Stretching zero-point energy of nitramide

Consider the 5 bonds of nitramide (SMILES N[N+](=O)[O-]), leaving out all other motion: 1 is N–N (1.385 Å, a = 2.33 Å⁻¹); 2 and 3 are N–O (1.216 Å, a = 2.59 Å⁻¹); 4 and 5 are N–H (1.017 Å, a = 2.12 Å⁻¹). With Δrᵢ a bond's extension and aᵢ its Morse parameter, let xᵢ = aᵢΔrᵢ ∈ ℝ, pᵢ = −i∂/∂xᵢ and yᵢ = 1 − exp(−xᵢ). Wilson's kinetic matrix and B3LYP/def2-SVP force constants, rounded and without couplings under 0.4%, give symmetric matrices g and f. In cm⁻¹, H = p·gp + y·fy, with

p·gp = 13.1p₁² + 15.1(p₂² + p₃²) + 80.6(p₄² + p₅²) − 6.4(p₁p₂ + p₁p₃) − 4.3(p₁p₄ + p₁p₅) − 9.8p₂p₃ − 5.1p₄p₅,
y·fy = 25500y₁² + 42700(y₂² + y₃²) + 40600(y₄² + y₅²) + 9500(y₁y₂ + y₁y₃) + 10000y₂y₃ − 410(y₂y₄ + y₃y₅) − 790y₄y₅.

Bound its lowest eigenvalue E. All claims are about this model, not about experiment.

Bounds, including any figure marked "at least", are rounded outwards (lower ones down, upper ones up); within lower bounds, ε and d·η/2 are rounded up, and the bonds' energies down. The percentages below come from the printed numbers.

Uncoupled, each bond would be a Morse oscillator with energy √(gᵢᵢfᵢᵢ) − gᵢᵢ/4, in all 574.696 + 2·799.201 + 2·1788.817 = 5750.732. Since |2gᵢⱼpᵢpⱼ| ≤ ε(gᵢᵢpᵢ² + gⱼⱼpⱼ²) for ε = |gᵢⱼ|/√(gᵢᵢgⱼⱼ), and likewise for f, paying for the cross terms leaves the shares (0.41, 0.447, 0.447, 0.901, 0.901) of the gᵢᵢ and (0.712, 0.733, 0.733, 0.985, 0.985) of the fᵢᵢ. So E ≥ 310.93 + 2·457.94 + 2·1686 = 4598.81, and with one quantum in bond 1 the next level is at least 5212.62.

Completing a square with any vector field F(x) gives p·gp ≥ div F − F·g⁻¹F. Take F = N(y − η) for a matrix N with diagonal d, so that div F = Σdᵢ(1 − yᵢ), and put η = f⁻¹d/2. What remains is a quadratic form, and

E ≥ tr N − d·η/2 whenever f − Nᵀg⁻¹N ⪰ 0.

For N = diag(399.1, 602.2, 602.2, 1721, 1721) that matrix has the pivots 11000, 12200, 7740, 2690, 13.8, and E ≥ 5045.5 − 41.54. The choice N = √(gf) makes the matrix vanish. Its trace is half the sum of the harmonic frequencies 1035.8, 1397.5, 1736.6, 3544.8, 3692.6, which before their rounding is at least 5703.62. It has d = (545.74, 770.34, 770.34, 1808.60, 1808.60) and η = (0.00795, 0.00738, 0.00738, 0.0225, 0.0225), whose unrounded values give d·η/2 ≤ 48.61.

From above, take the product of exp(−bᵢ(1 − mᵢ)xᵢ + bᵢyᵢ), with b = (44.12, 53.18, 53.18, 22.44, 22.44) and means ⟨y⟩ = m = (0.00848, 0.00767, 0.00767, 0.0225, 0.0225). Its energy is 2851.36 (kinetic) + 2851.87 (variances) + 49.25 (m·fm). Ritz's method multiplies it by polynomials in y. Each distance below is to the best opposite bound, 5655.01 or 5655.43, relative to the anharmonic correction 48.61.

method | bound | distance | time
N diagonal | ≥ 5003.96 | 1340% | 30 ms
N on bonds that meet (17 entries) | ≥ 5646.5 | 18% | 20 ms
N full (25 entries) | ≥ 5655.01 | 0.86% | 9 ms
degree 0 (1 function) | ≤ 5752.5 | 201% | 40 ms
degree 2 (21 functions) | ≤ 5663.1 | 17% | 30 ms
degree 4 (126 functions) | ≤ 5656.2 | 2.4% | 50 ms
degree 6 (462 functions) | ≤ 5655.50 | 1.0% | 50 ms
degree 8 (1287 functions) | ≤ 5655.43 | 0.86% | 80 ms

Temple's inequality cannot start, since 5212.62 is 443 below the trial energy. So 5655.01 ≤ E ≤ 5655.43 for nitramide, and the uncoupled value is too high by at least 95.

Forcing some entries of N to zero, and maximizing its trace again, shows what the 5 kinds of pair with the largest |NᵢⱼNⱼᵢ| are worth; the loss is the fall in the lower bound. Couplings are relative to the geometric mean of the diagonal, and the correlation of the y's is the Ritz state's.

pairs | bonds | in g | in f | correlation | loss
(2,3) | N–O, N–O | −0.325 | 0.117 | −0.215 | 190
(1,2) (1,3) | N–N, N–O | −0.228 | 0.144 | −0.184 | 130
(4,5) | N–H, N–H | −0.032 | −0.010 | −0.011 | 73
(1,4) (1,5) | N–N, N–H | −0.066 | 0 | −0.030 | 64
(2,4) (3,5) | N–O, N–H | 0 | −0.005 | 0.002 | 2.1

For other masses, recalculate the full N, and the Ritz value at degree 8 with b and m adapted to the new g. A deuteron on bond 4 makes g₄₄ = 43.04 and 5176.44 ≤ E ≤ 5176.86.

Gaps and ratios use the printed bounds unless stated. Intermediate decimals and uncertified values are each rounded from full precision. The final lower bound is that of the full N, kept to eight decimals.